Exact dimer ground states of the spin-½ diamond chain

Each cell n ∈ ℤ has spins aₙ, bₙ and cₙ of length ½ (ħ = 1), in that order. With Tₙ = aₙ + bₙ,

H = D + λV, D = Σₙ 0.5 Tₙ², V = Σₙ [cₙ·Tₙ₊₁ + cₙ·Tₙ].

Singlets on these dimers have energy 0. Bracket the range −λ₋ ≤ λ ≤ λ₊ in which no state is lower.

If C is a spin, or a sum of spins, outside a dimer of total spin T, and has length at most ℓ, then −r T²/2 ≤ C·T ≤ ℓ T²/2, with r = 1 for ℓ = ½ and ℓ + 1 otherwise, the triplet being the worst case. H ≥ 0 as long as each dimer's term in D pays for its terms in λV.

For λ > 0, the terms of V, grouped by dimer, obey (cₙ₋₁ + cₙ)·Tₙ ≥ −2 Tₙ²/2, so λ₊ ≥ 1/2.

Any state with ⟨λV⟩ < 0 wins once |λ| > ⟨D⟩/|⟨V⟩|. As a product state that repeats every two cells, couple a₁ with b₁ to a singlet, so that ⟨a₁·b₁⟩ = −3/4; likewise c₁ with a₂; likewise b₂ with c₂. Per cell this has ⟨D⟩ = 3/8 and ⟨V⟩ = −3/4, so λ₊ ≤ 1/2. So λ₊ = 1/2 exactly.

For λ < 0, the terms of −V, grouped by dimer, obey −(cₙ₋₁ + cₙ)·Tₙ ≥ −Tₙ²/2, so λ₋ ≥ 1.

As a product state that repeats every cell, point a₁, b₁, c₁ up. Per cell this has ⟨D⟩ = 1 and ⟨V⟩ = 1, so λ₋ ≤ 1. So λ₋ = 1 exactly.